Bounds on the spin states of a linear trimer of face-sharing t₂g ions with two electrons

The cluster has nine orbitals and two electrons, with model parameters in eV:
- ions A and C: orbitals a, e and e′ at ε = 0, with a raised by 1; U = 2, J = 0.3
- ion B: orbitals a, e and e′ at ε = −1, with a raised by 1; U = 2, J = 0.3
Each atom has Σ εᵢnᵢ + U Σ nᵢ↑nᵢ↓, plus Kanamori's (U − 5J/2)nᵢnⱼ − 2J Sᵢ·Sⱼ + J(c†ᵢ↑c†ᵢ↓cⱼ↓cⱼ↑ + h.c.) for each pair of its orbitals. The hopping −t Σσ (c†ᵢσ cⱼσ + h.c.) has t = 0.2 for A(a)–B(a) and B(a)–C(a); t = −0.05 for A(e)–B(e), A(e′)–B(e′), B(e)–C(e) and B(e′)–C(e′).

E(S) is this finite model's lowest energy with total spin S, measured from −1 eV, the rounded minimum without hopping. Which spin is lowest, and how much of the Hilbert space does a proof need?

Bounds are rounded outwards (lower ones down, upper ones up). Unless stated otherwise, differences and percentages come from the printed numbers, and those marked ≤ are rounded up.

Write n(s) for an atom with n electrons and spin s. The atomic multiplets used below are
- A and C: 0(0) at 0; 1(1/2) at 0; 2(1) at 1.1; 2(0) at 1.7
- B: 0(0) at 0; 1(1/2) at −1; 2(1) at −0.9; 2(0) at −0.3

Sort the states of spin S into classes by the multiplet on each atom, merging classes that differ by a symmetry of the bond pattern. If a state's parts have lengths xₖ, then ⟨H⟩ ≥ Σ fₖxₖ² − 2Σ τₖₗxₖxₗ, where fₖ is class k's atomic energy and τₖₗ, for l < k, is the norm of the hopping between two classes. So this comparison matrix's lowest eigenvalue bounds E(S) from below. H also conserves the parity of the electron count in each of {A(a), B(a), C(a)}, {A(e), B(e), C(e)} and {A(e′), B(e′), C(e′)}, so each parity sector can have its own matrix, and E(S) is at least the least of their bounds. Numerically a lowest state lies in (even, odd, odd) for S = 0 and 1. There the matrix has four classes for S = 0 and four classes for S = 1.

class | A B C | f | τ to earlier rows, S = 0 | τ to earlier rows, S = 1 | x² at the bound, S = 1 | true weight
1 | 1(1/2) 1(1/2) 0(0) | 0 | – | – | 0.733 | 0.733
2 | 0(0) 2(1) 0(0) | 0.1 | no such state | 0.100 to 1 | 0.263 | 0.263
3 | 0(0) 2(0) 0(0) | 0.7 | 0.100 to 1 | no such state | – | –
4 | 1(1/2) 0(0) 1(1/2) | 1 | 0.0707 to 1 | 0.0707 to 1 | 0.003 | 0.003
5 | 2(1) 0(0) 0(0) | 2.1 | no such state | 0.0707 to 1 | 0.0008 | 0.0008
6 | 2(0) 0(0) 0(0) | 2.7 | 0.0707 to 1 | no such state | – | –

With their entries unrounded, the matrices' lowest eigenvalues are at least −0.0207 and −0.0670. Next, keep all states below a cut in f. Alone they give an upper bound. Keeping their coupling to the rest, whose own block is replaced by floors from its comparison matrix, gives a lower bound. For S = 1 the cuts keep 9 and 31 of 36 states. The last row is a verified diagonalization, and the others took 0.1 s in all.

method | E(0) | E(1)
classes by charge alone | ≥ −0.258 | ≥ −0.295
classes by multiplet | ≥ −0.030 | ≥ −0.067
classes by multiplet and parity | ≥ −0.030 | ≥ −0.067
cut at 1 eV | [−0.025, −0.014] | [−0.067, −0.061]
cut at 3 eV | [−0.021, −0.020] | [−0.067, −0.066]
all states | [−0.0207, −0.0206] | [−0.0670, −0.0669]

For S = 1 the multiplet bound in the sector shown is tight to 10⁻⁶ eV before rounding. The ground state is a triplet, and the singlet is 46.2 to 46.4 meV higher. Given its upper bound, the rows down to classes by multiplet already exclude the other spin shown.

With every hopping scaled, the bound by multiplet and parity and a numerical eigenvector give these brackets.

factor | E(0) | E(1) | width/|E(1)|
0.25 | [−0.00192, −0.00131] | [−0.00634, −0.00633] | ≤0.16%
0.5 | [−0.0077, −0.0052] | [−0.02227, −0.02226] | ≤0.05%
1.5 | [−0.066, −0.045] | [−0.11824, −0.11823] | ≤0.01%
2 | [−0.112, −0.077] | [−0.17260, −0.17259] | ≤0.01%